Local energies of the spin-3/2 XXZ J₁–J₂ chain with a field along z

Each site n ∈ ℤ has a spin Sₙ of length 3/2 (ħ = 1), and

H = Σₙ [SˣₙSˣₙ₊₁ + SʸₙSʸₙ₊₁ + 2 SᶻₙSᶻₙ₊₁ + 1.5 (SˣₙSˣₙ₊₂ + SʸₙSʸₙ₊₂) + 3 SᶻₙSᶻₙ₊₂ − 0.75 Sᶻₙ].

Bound the ground-state energy per site, e, by Barta's inequality with Jastrow functions.

Bounds are rounded outwards (lower ones down, upper ones up), but a fraction's decimal after ≈ is rounded to the nearest. Gaps come from the printed bounds.

No pattern of turns by π about z, repeating every one or two sites, makes all off-diagonal elements negative. So replace each by minus its size, which gives an energy e′ ≤ e. The gaps below include e − e′. The ground state is then nonnegative, so for any ψ > 0, e′ is an average of the local energy Hψ/ψ per site over configurations, and at least its minimum. For spins of length s and z component m, put ψ = φ Π √binomial(2s, s + m). A step from m to m ± 1 then contributes s ∓ m in place of a square root. Single and double arrows are m = ±½ and ±3/2.

For φ = 1 the local energy is 10.125 on the repeated pattern ⇑, −4.125 on ↑, −3.375 on ↓, 12.375 on ⇓, −11.625 on ⇑⇑⇓, −11.375 on ⇑↑⇓ and −15.75 on ⇑⇑⇓⇓, and a search of all patterns finds nothing lower than −15.75.

For φ = Πₙ u^((Sᶻₙ)²), lowering Sᶻₙ and raising Sᶻₙ₊₁ multiplies φ by u^(−2Sᶻₙ + 2Sᶻₙ₊₁ + 2); lowering Sᶻₙ and raising Sᶻₙ₊₂, by u^(−2Sᶻₙ + 2Sᶻₙ₊₂ + 2) (with the values before the move).

pattern | local energy | at u = 4/3
⇑ | 10.125 | 10.1250
↑ | 0.875 − 5u² | −8.0139
↓ | 1.625 − 5u² | −7.2639
⇓ | 12.375 | 12.3750
↑↑↓ | −3.875 − (5/3)u² − (5/6)u⁴ | −9.4717
⇑⇑⇓⇓ | −6.75 − 9u⁻⁴ | −9.5977
↑↑↓↓ | −4.75 − u² − u⁴ | −9.6883

Each piece of the local energy depends on at most three consecutive spins, so a configuration is a path through overlapping words, and the lowest is a cycle. The table shows a few, including the lowest from a search of them all, the pattern ↑↑↓↓, so e ≥ −3139/324 ≈ −9.6883.

For φ = Πₙ u^((Sᶻₙ)²) v^(2 SᶻₙSᶻₙ₊₁) w^(2 SᶻₙSᶻₙ₊₂), lowering Sᶻₙ and raising Sᶻₙ₊₁ multiplies φ by u^(−2Sᶻₙ + 2Sᶻₙ₊₁ + 2) v^(−2Sᶻₙ₋₁ + 2Sᶻₙ − 2Sᶻₙ₊₁ + 2Sᶻₙ₊₂ − 2) w^(−2Sᶻₙ₋₂ + 2Sᶻₙ₋₁ − 2Sᶻₙ₊₂ + 2Sᶻₙ₊₃); lowering Sᶻₙ and raising Sᶻₙ₊₂, by u^(−2Sᶻₙ + 2Sᶻₙ₊₂ + 2) v^(−2Sᶻₙ₋₁ + 2Sᶻₙ₊₃) w^(−2Sᶻₙ₋₂ + 2Sᶻₙ − 2Sᶻₙ₊₂ + 2Sᶻₙ₊₄ − 2).

pattern | local energy | at u = 24/23, v = 9/10, w = 16/19
⇑ | 10.125 | 10.1250
↑ | 0.875 − 2u²v⁻² − 3u²w⁻² | −6.4198
↓ | 1.625 − 2u²v⁻² − 3u²w⁻² | −5.6698
⇓ | 12.375 | 12.3750
⇑⇓ | 2.25 − 4.5u⁻⁴v¹⁰w⁻¹² | −8.1566
↑↓ | 0.25 − 2v²w⁻⁴ − 3u²w⁻² − 0.5u⁴v⁻⁶w⁴ | −8.1387
⇑⇑⇓⇓ | −6.75 − 2.25u⁻⁴v⁻²w¹² − 6.75u⁻⁴w¹⁰ | −8.0690
⇑⇑↑↓⇓⇓↓↑ | 1.75 − 2.25u⁻²v⁻⁶w⁻² − 0.5v⁻⁶ − 0.75v⁻⁴ − 1.125v⁻²w⁻² − 0.125u⁴v² | −7.8957

With words of seven spins, the search finds no cycle below the pattern ⇑⇓, so e ≥ −8.1566.

A matrix-product state of bond dimension 32 gives e ≤ −7.148. Each row below optimizes one factor for every product of z components of its type, but for the conserved total, whose factor affects only ⟨H⟩. The factors printed above were simplified, so a row of the same type can do better. A gap is the distance to −7.148 as a fraction of |e| ≈ 7.148.

products | factors | e ≥ | gap | some lowest patterns | time
one site, degree ≤ 2 | 1 | −9.636 | 35% | ⇑⇑⇓⇓, ↑↑↓↓ | 0.02 s
pairs, distance ≤ 1 | 2 | −9.349 | 31% | ⇑⇑⇓⇓, ↑↑↓↓, ⇑⇑⇓↓⇑↓⇓ | 0.02 s
pairs, distance ≤ 2 | 3 | −8.089 | 13% | ⇑⇓, ↑↓, ⇑⇑⇓⇓ | 0.2 s
degree ≤ 4, distance ≤ 1 | 8 | −9.215 | 29% | ↑↑↓, ⇑⇑⇓⇓, ⇑↑⇓↓ | 0.3 s
degree ≤ 4, distance ≤ 2 | 18 | −7.741 | 8.3% | ⇑⇑⇓⇓, ⇑↑⇓↓, ⇑↓↑⇓ | 3 s

So local energies and that state give −7.741 ≤ e ≤ −7.148. The lower bound comes from the optimized factors of the row “degree ≤ 4, distance ≤ 2”, by a separate certificate that is not printed. For comparison, locally translation-invariant density matrices on four spins give e ≥ −7.956 (0.2 s), a gap of 0.808, which is 1.4 times wider than the 0.593 of local energies.